Ising model on the two-sublattice honeycomb lattice: how to share the energy among clusters

The infinite two-sublattice honeycomb lattice consists of the integer points (x, y) with x − y ≡ 1 (type A) or 2 (type B) mod 3, with metric R² = x² + xy + y². Each site has a spin σ = ±1, and H = Σ J σᵢσⱼ − Σ h σᵢ, counting each pair once, with couplings labelled by symmetry class.

class | R² | example | pairs per site
1 | 1 | (1,0) to (0,1), A–B | 3/2
2 | 3 | (1,0) to (0,2), A–A | 3/2
2′ | 3 | (2,0) to (0,1), B–B | 3/2

Bound the ground-state energy per site, E₀, for (J₁, J₂, J₂′, h) = (5, 3, 2, 2), (6, −1, 4, 2) and (6, 3, 1, 7).

Lower bounds given as decimals are rounded down. Gaps come from the printed bounds.

With spatial averages M = ⟨σ⟩ and C = ⟨σᵢσⱼ⟩, the energy per site is E = (3/2)J₁C₁ + (3/2)J₂C₂ + (3/2)J₂′C₂′ − (1/2)hM_A − (1/2)hM_B. If a cluster's energy ε averages to E over its symmetry images, then E₀ ≥ min ε. Equal shares divide each coefficient by the number of such terms in the cluster. Optimized shares, from a linear program, move weight between terms that are congruent under the lattice's symmetries. Consistent marginals also allow differences of congruent products that are not in H, which average to zero too. Every bound is checked exactly on all states. The clusters need not be nested, and a site's letter also stands for its value.

sites | cluster | terms in M_A, M_B, C₁, C₂, C₂′ | states up to symmetry
6 | a (1,0), b (2,0), c (0,1), d (2,1), e (0,2), f (1,2) | 3, 3, 6, 3, 3 | 20
7 | a (1,−1), b (1,0), c (2,0), d (0,1), e (2,1), f (0,2), g (1,2) | 3, 4, 7, 3, 5 | 80
10 | a (1,−1), b (−1,0), c (1,0), d (2,0), e (−1,1), f (0,1), g (−2,2), k (0,2), l (1,2), m (−1,3) | 3, 7, 9, 3, 12 | 208
12 | a (0,−2), b (2,−2), c (0,−1), d (1,−1), e (−2,0), f (−1,0), g (1,0), k (2,0), l (−1,1), m (0,1), o (−2,2), p (0,2) | 6, 6, 12, 9, 9 | 816

The 6-site cluster can be checked by hand. The table below lists its states up to symmetry, with their sums of the terms in M_A, M_B, C₁, C₂, C₂′, and their energies.
For (5, 3, 2, 2), equal shares for (M_A, M_B, C₁, C₂, C₂′) are (−1/3, −1/3, 5/4, 3/2, 1), which gives ε₁ ≥ −17/3.
For (6, −1, 4, 2), equal shares are (−1/3, −1/3, 3/2, −1/2, 2), which gives ε₂ ≥ −43/6.
For (6, 3, 1, 7), equal shares are (−7/6, −7/6, 3/2, 3/2, 1/2), which gives ε₃ ≥ −22/3.

abcdef | sums of its terms | 12ε₁ | 6ε₂ | 6ε₃
++++++ | 3, 3, 6, 3, 3 | 156 | 69 | 48
+++++− | 3, 1, 2, 3, −1 | 56 | −11 | 14
++++−+ | 1, 3, 2, −1, 3 | 32 | 49 | −10
++++−− | 1, 1, 2, −1, −1 | −8 | 5 | −8
+++−−+ | −1, 3, −2, −1, 3 | −20 | 17 | −32
+++−−− | −1, 1, 2, −1, −1 | 0 | 9 | 6
++−++− | 3, −1, −2, 3, −1 | 4 | −43 | −8
++−+−− | 1, −1, 2, −1, −1 | 0 | 9 | 6
++−−++ | 1, 1, −2, −1, −1 | −68 | −31 | −44
++−−+− | 1, −1, −2, −1, −1 | −60 | −27 | −30
++−−−+ | −1, 1, −2, −1, −1 | −60 | −27 | −30
++−−−− | −1, −1, 2, −1, −1 | 8 | 13 | 20
+−−++− | 3, −3, −6, 3, 3 | 0 | −27 | −18
+−−+−− | 1, −3, −2, −1, 3 | −4 | 25 | −4
+−−−−+ | −1, −1, −2, −1, −1 | −52 | −23 | −16
+−−−−− | −1, −3, 2, −1, 3 | 64 | 65 | 46
−++−−+ | −3, 3, −6, 3, 3 | 0 | −27 | −18
−++−−− | −3, 1, −2, 3, −1 | 20 | −35 | 20
−+−−−− | −3, −1, 2, 3, −1 | 88 | 5 | 70
−−−−−− | −3, −3, 6, 3, 3 | 204 | 93 | 132

For (5, 3, 2, 2), take σ = −1 only where x + y ≡ 0 mod 2 (4-site cell). Its moments (M_A, M_B, C₁, C₂, C₂′) are (0, 0, −1/3, −1/3, −1/3), so E₀ ≤ −5. The table gives a lowest state of each cluster under equal shares, and its lower bounds. Gaps, in brackets, are relative to the ordering energy (a uniformly random configuration’s energy minus this one’s), 5. Consistent marginals gain nothing over optimized shares on these clusters. An entry “same” repeats the bound to its left.

sites | lowest state | equal | optimized
6 | ++−−++ | −17/3 (13%) | same
7 | +−+−++− | −593/105 (13%) | −47/9 (4.4%)
10 | ++−+−+++−− | −45/7 (29%) | −5
12 | +++−+−−+−+++ | −17/3 (13%) | −5

So E₀ = −5. On 7 sites equal shares pick +−+−++−, which, averaged over the cluster's symmetries, gives ⟨be⟩ = −1 but ⟨ef⟩ = 1, although these are congruent.

For (6, −1, 4, 2), take σ = −1 only at (2,0), (0,1), with periods (3,0), (0,3) (6-site √3×√3 cell). Its moments are (1, −1/3, −1/3, 1, −1/3), so E₀ ≤ −43/6. Gaps, in brackets, are relative to the ordering energy, 43/6. Consistent marginals gain nothing over optimized shares on these clusters.

sites | lowest state | equal | optimized
6 | ++−++− | −43/6 | same
7 | ++−−+++ | −517/70 (3.1%) | −43/6
10 | +−+−+−+++− | −117/14 (17%) | −43/6
12 | +++−+−+++−++ | −9 (26%) | −43/6

So E₀ = −43/6. On 7 sites equal shares pick ++−−+++, which gives ⟨bc⟩ = −1 but ⟨eg⟩ = 1.

For (6, 3, 1, 7), take σ = −1 only where 4x − y ≡ 1, 4, 7, 14, 16 mod 21 (14-site √7×√7 cell). Its moments are (−1/7, 5/7, −3/7, −1/7, 3/7), so E₀ ≤ −41/7. Gaps, in brackets, are relative to the ordering energy, 41/7. Consistent marginals gain nothing over optimized shares on these clusters.

sites | lowest state | equal | optimized
6 | ++−−++ | −22/3 (25%) | same
7 | +−++++− | −7.974 (36%) | −19/3 (8.1%)
10 | ++−+−+++−− | −25/3 (42%) | −41/7
12 | ++−+++−+−+++ | −8 (37%) | −41/7

So E₀ = −41/7. On 7 sites equal shares pick +−++++−, which gives ⟨ac⟩ = 1 but ⟨cg⟩ = −1.

The linear programs for the two largest clusters took 0.09 s on 10 sites and 0.3 s on 12 sites.